The order of the low levels of two electrons on five charges 2/3 (centred tetrahedron, R = 2.5 bohr)

Two electrons move in the continuum around fixed point charges: X(2), X(3), X(4) and X(5) form a regular tetrahedron, at a distance R from X(1) at its centre, where R = 2.5. In atomic units Ĥ = h₁ + h₂ + 1/r₁₂, with h = −∇²/2 − (2/3)/r_X(1) − (2/3)/r_X(2) − (2/3)/r_X(3) − (2/3)/r_X(4) − (2/3)/r_X(5). Energies omit the Coulomb energy among the centres, 4·(4/9)/2.5 + 6·(4/9)/4.082 ≈ 1.364. The point group is Td, with X(1) at (0, 0, 0) and X(2) at (1.44, 1.44, 1.44) and the others placed by symmetry. Levels are numbered 1¹A₁, 2¹A₁, … in each sector. How much of their order can be proved?

Bounds are rounded outwards (lower ones down, upper ones up). Gaps come from the printed numbers.

The states of h below −0.243 are counted by the eigenvalues above 1 of its Birman–Schwinger kernel. Expanding that in 1425 Sturmians, with a bound on the rest, shows that eigenvalue number 31 is at most 0.967, so there are only 30: 5×a₁ + 6×t₂ + 2×e + t₁. Gaussian orbitals |i⟩ approximate those, and 2×a₁ + 2×t₂ + e more allow for correlation. Bounds on their residuals prove h ≥ Σ eᵢ|i⟩⟨i| − 0.243(1 − P), where P projects on all 40. These are the main ones used below, with their radius about the centre of charge, their mean inverse distance from each kind of centre (which shows where they sit) and their e:

orbital | √⟨r²⟩ | ⟨1/r_X(1)⟩ | ⟨1/r_X(2)⟩ | e
1a₁ | 1.94 | 0.80 | 0.40 | −1.2564
1t₂ | 2.89 | 0.42 | 0.40 | −0.8899
2a₁ | 3.67 | 0.53 | 0.32 | −0.6779
2t₂ | 3.84 | 0.31 | 0.30 | −0.5711
1e | 4.2 | 0.28 | 0.26 | −0.5226
3t₂ | 5.7 | 0.24 | 0.21 | −0.4418

Without repulsion a configuration has its bare energy, the sum of its e. A state with an electron outside P is only known to lie above −1.2564 − 0.243 = −1.4994, a ceiling on every bound from these orbitals. Bazley's projection restores part of the repulsion: by Cauchy–Schwarz, 1/r₁₂ is at least the operator that is (Q r₁₂ Q)⁻¹ on a set Q of configurations and 0 elsewhere, so that replacement lowers every level. Here Q holds all 1600 products, and the true Ĥ in the same space gives upper bounds (38 s). Each gap is relative to the level's distance below the one-electron ion at −1.256.

level | leading configuration (uncertified) | its bare energy | lower | upper | gap
1¹A₁ | (1a₁)² 90% | −1.2564 − 1.2564 = −2.5128 | −2.080 | −2.069 | 1.4%
1³T₂ | 1a₁ 1t₂ 96% | −1.2564 − 0.8899 = −2.1463 | −1.851 | −1.848 | 0.51%
1¹T₂ | 1a₁ 1t₂ 87% | −1.2564 − 0.8899 = −2.1463 | −1.779 | −1.769 | 1.9%
1³A₁ | 1a₁ 2a₁ 92% | −1.2564 − 0.6779 = −1.9343 | −1.668 | −1.664 | 0.98%
2¹A₁ | 1a₁ 2a₁ 64% | −1.2564 − 0.6779 = −1.9343 | −1.610 | −1.598 | 3.5%
2¹T₂ | 1a₁ 2t₂ 74% | −1.2564 − 0.5711 = −1.8275 | −1.581 | −1.575 | 1.9%
2³T₂ | 1a₁ 2t₂ 88% | −1.2564 − 0.5711 = −1.8275 | −1.575 | −1.569 | 1.9%
1¹E | 1a₁ 1e 61% | −1.2564 − 0.5226 = −1.7790 | −1.561 | −1.557 | 1.3%
1³E | 1a₁ 1e 88% | −1.2564 − 0.5226 = −1.7790 | −1.545 | −1.540 | 1.8%
1³T₁ | (1t₂)² 96% | −0.8899 − 0.8899 = −1.7798 | −1.520 | −1.516 | 1.5%
3³T₂ | 1a₁ 3t₂ 83% | −1.2564 − 0.4418 = −1.6982 | −1.511 | −1.508 | 1.2%

The same calculation puts every other level at −1.501 or above, so exactly 2·1 + 1·2 + 3·3 + 1·6 + 4·9 = 55 states lie lower, counting each level's spin and spatial degeneracy. The proved order is 1¹A₁ < 1³T₂ < 1¹T₂ < 1³A₁ < 2¹A₁ < {2¹T₂, 2³T₂} < 1¹E < 1³E < 1³T₁ < 3³T₂, with overlapping enclosures in braces.

Separate Temple–Lehmann bounds with correlated Gaussians narrow 1¹A₁ to [−2.071592, −2.071572], 1³T₂ to [−1.8486059, −1.8485797], 1¹T₂ to [−1.7717357, −1.7716458] and 2¹A₁ to [−1.60067, −1.60052].

Where one configuration makes up at least half of both a triplet and a singlet of the same symmetry, the best of these enclosures test Hund's rule. The means are those of the pure configuration in each spin:

configuration | levels | ⟨r₁₂⟩ | ⟨1/r₁₂⟩ | singlet − triplet | lower level
1a₁ 1t₂ | 1³T₂, 1¹T₂ | 3.60, 2.87 | 0.317, 0.449 | [0.0768440, 0.0769601] | triplet
1a₁ 2a₁ | 1³A₁, 2¹A₁ | 3.91, 3.69 | 0.295, 0.421 | [0.06333, 0.06748] | triplet
1a₁ 2t₂ | 2³T₂, 2¹T₂ | 4.06, 3.98 | 0.285, 0.317 | [−0.012, 0.000] | undecided
1a₁ 1e | 1³E, 1¹E | 4.36, 4.32 | 0.265, 0.285 | [−0.021, −0.012] | singlet